Ground-state bootstrap of a double well coupled to two harmonic modes

On the whole of ℝ³, with ħ = 1, H = ½(p_x² + p_y² + p_z²) + V and
  V = 0.5(x² − 2)² + 0.1x + 0.25(y − x)² + (z − x²/4)².
Bound the ground energy E₀ on both sides.

Bounds, including derived ones, are rounded outwards (lower ones down, upper ones up). Widths, growth factors and percentages come from the printed numbers, and keep two significant digits.

Expanded, V = 0.5625x⁴ − 0.5x²z − 1.75x² − 0.5xy + 0.25y² + z² + 0.1x + 2. The partial derivatives of V are
  V_x = 2.25x³ − xz − 3.5x − 0.5y + 0.1
  V_y = −0.5x + 0.5y
  V_z = −0.5x² + 2z
Stationarity, ⟨[H, O]⟩ = 0, gives
  O = xp_x: ⟨p_x²⟩ = 2.25⟨x⁴⟩ − ⟨x²z⟩ − 3.5⟨x²⟩ − 0.5⟨xy⟩ + 0.1⟨x⟩
  O = yp_y: ⟨p_y²⟩ = −0.5⟨xy⟩ + 0.5⟨y²⟩
  O = zp_z: ⟨p_z²⟩ = −0.5⟨x²z⟩ + 2⟨z²⟩
  O = p_x: 2.25⟨x³⟩ − ⟨xz⟩ − 3.5⟨x⟩ − 0.5⟨y⟩ + 0.1 = 0
  O = p_y: −0.5⟨x⟩ + 0.5⟨y⟩ = 0
So E₀ = ⟨ε⟩, with ε = 1.6875x⁴ − 1.25x²z − 3.5x² − xy + 0.5y² + 2z² + 0.15x + 2.

Every state has ⟨O†O⟩ ≥ 0, and the ground state also has ⟨O†[H, O]⟩ ≥ 0, as O cannot lower its energy. For O = ∂_x + W, with a polynomial W, these are ⟨P⟩ ≥ 0 and ⟨N⟩ ≥ 0, where
  P = xV_x + W² − W_x, N = ½V_xx − 2WV_x + 0.5|∇W|², and likewise in the other variables.

From below:
  O = ∂_x + 0.2 + 0.6x − 0.4y − 0.1x²: P₁ = 2.26x⁴ − 0.12x³ + 0.08x²y − x²z − 3.18x² − 0.98xy + 0.16y² + 0.54x − 0.16y − 0.56
  O = ∂_y + 0.1 − 0.4x + 0.5y − 0.1x²: P₂ = 0.01x⁴ + 0.08x³ − 0.1x²y + 0.14x² − 0.9xy + 0.75y² − 0.08x + 0.1y − 0.49
  O = ∂_z + 1.3z − 0.3x²: P₃ = 0.09x⁴ − 1.28x²z + 3.69z² − 1.3
  ε − 0.5P₁ − 0.5P₂ − 0.5P₃ = 0.5075x⁴ + 0.02x³ + 0.01x²y − 0.11x²z − 1.98x² − 0.06xy + 0.045y² + 0.155z² − 0.08x + 0.03y + 3.175
This equals 1.07 + vᵀGv, where the positive pivots of G's Gaussian elimination show that it is a sum of squares:
  v = (z, y, x², x, 1), G = [0.155, 0, −0.055, 0, 0; 0, 0.045, 0.005, −0.03, 0.015; −0.055, 0.005, 0.5075, 0.01, −1.002; 0, −0.03, 0.01, 0.024, −0.04; 0, 0.015, −1.002, −0.04, 2.105], pivots ≈ 0.16, 0.045, 0.49, 0.0036, 0.032
Hence E₀ ≥ 1.07.

Give weight 1 to x and weight 2 to y, z and each momentum. Both conditions, for all O up to a total weight, and stationarity, for products of two such O, form a semidefinite program in the moments. Its least and greatest ⟨H⟩ bound E₀, and its duals are checked exactly. The width between the bounds is relative to the zero-point energy, E₀ − min V ≈ 2.41.

constraints | free moments | lower | upper | width | seconds
⟨V⟩ with position moments only | 13 | −0.1421 | none | — | 0.008
weight 2, without ⟨O†[H, O]⟩ ≥ 0 | 9 | 1.24 | none | — | 0.01
weight 2 (8 operators) | 10 | 1.24 | 2.78 | 0.64 | 0.03
weight 3 (14 operators) | 28 | 2.15 | 2.73 | 0.24 | 0.06
weight 4 (35 operators) | 60 | 2.26797 | 2.306 | 0.016 | 0.6
weight 5 (56 operators) | 136 | 2.268283 | 2.26841 | 5.3×10⁻⁵ | 5
weight 6 (112 operators) | 221 | 2.26829931 | 2.26829937 | 2.5×10⁻⁸ | 71

Trial states give E₀ ≤ 2.324 (Hartree product) and E₀ ≤ 2.26829943 (24 oscillator states a variable). The bootstrap's upper bound passes the first at weight 4.

With constraints left out at weight 4, each bound's distance from the opposite end of the best interval, [2.26829931, 2.26829937], grows by the factor in brackets:

restriction | lower | upper
no product of two momenta | 2.2606 (×23) | 2.48 (×5.6)
⟨O†[H, O]⟩ ≥ 0 only to weight 3, stationarity kept | 2.210 (×180) | 2.66 (×10)
no O of weight 4 acts on x | 2.173 (×290) | 2.72 (×12)
no O of weight 4 acts on y | 2.2639 (×13) | 2.42 (×4.0)
no O of weight 4 acts on z | 2.2659 (×7.3) | 2.46 (×5.1)

The same constraints bound other means. The further columns are uncertified.

mean of | certified at weight 4 | a loose optimum at weight 2, without ⟨O†[H, O]⟩ ≥ 0 | Hartree product state
x | [−1.04, −0.65] | −0.012 | −1.15
y | [−1.04, −0.65] | −0.012 | −1.15
z | [0.370, 0.382] | 0.50 | 0.39
x² | [1.481, 1.527] | 2.02 | 1.57
y² | [1.893, 1.988] | 2.14 | 2.03
z² | [0.5124, 0.5203] | 0.61 | 0.51
xy | [1.242, 1.319] | 1.58 | 1.32
yz | [−0.43, −0.27] | −0.015 | −0.45
xz | [−0.46, −0.29] | −0.017 | −0.45

The covariance of x and y is in [0.16, 0.90], so they are correlated. A Gaussian with variances 0.19, 0.71 and 0.35, centred at (−1.2, −1.2, 0.4), gives E₀ ≤ 2.371, above the best upper bound by 4.3% of the zero-point energy. The harmonic approximation min V + ½Σω, with min V ≈ −0.142 and ω ≈ 0.68, 1.32, 3.16, gives 2.438, which is provably too high.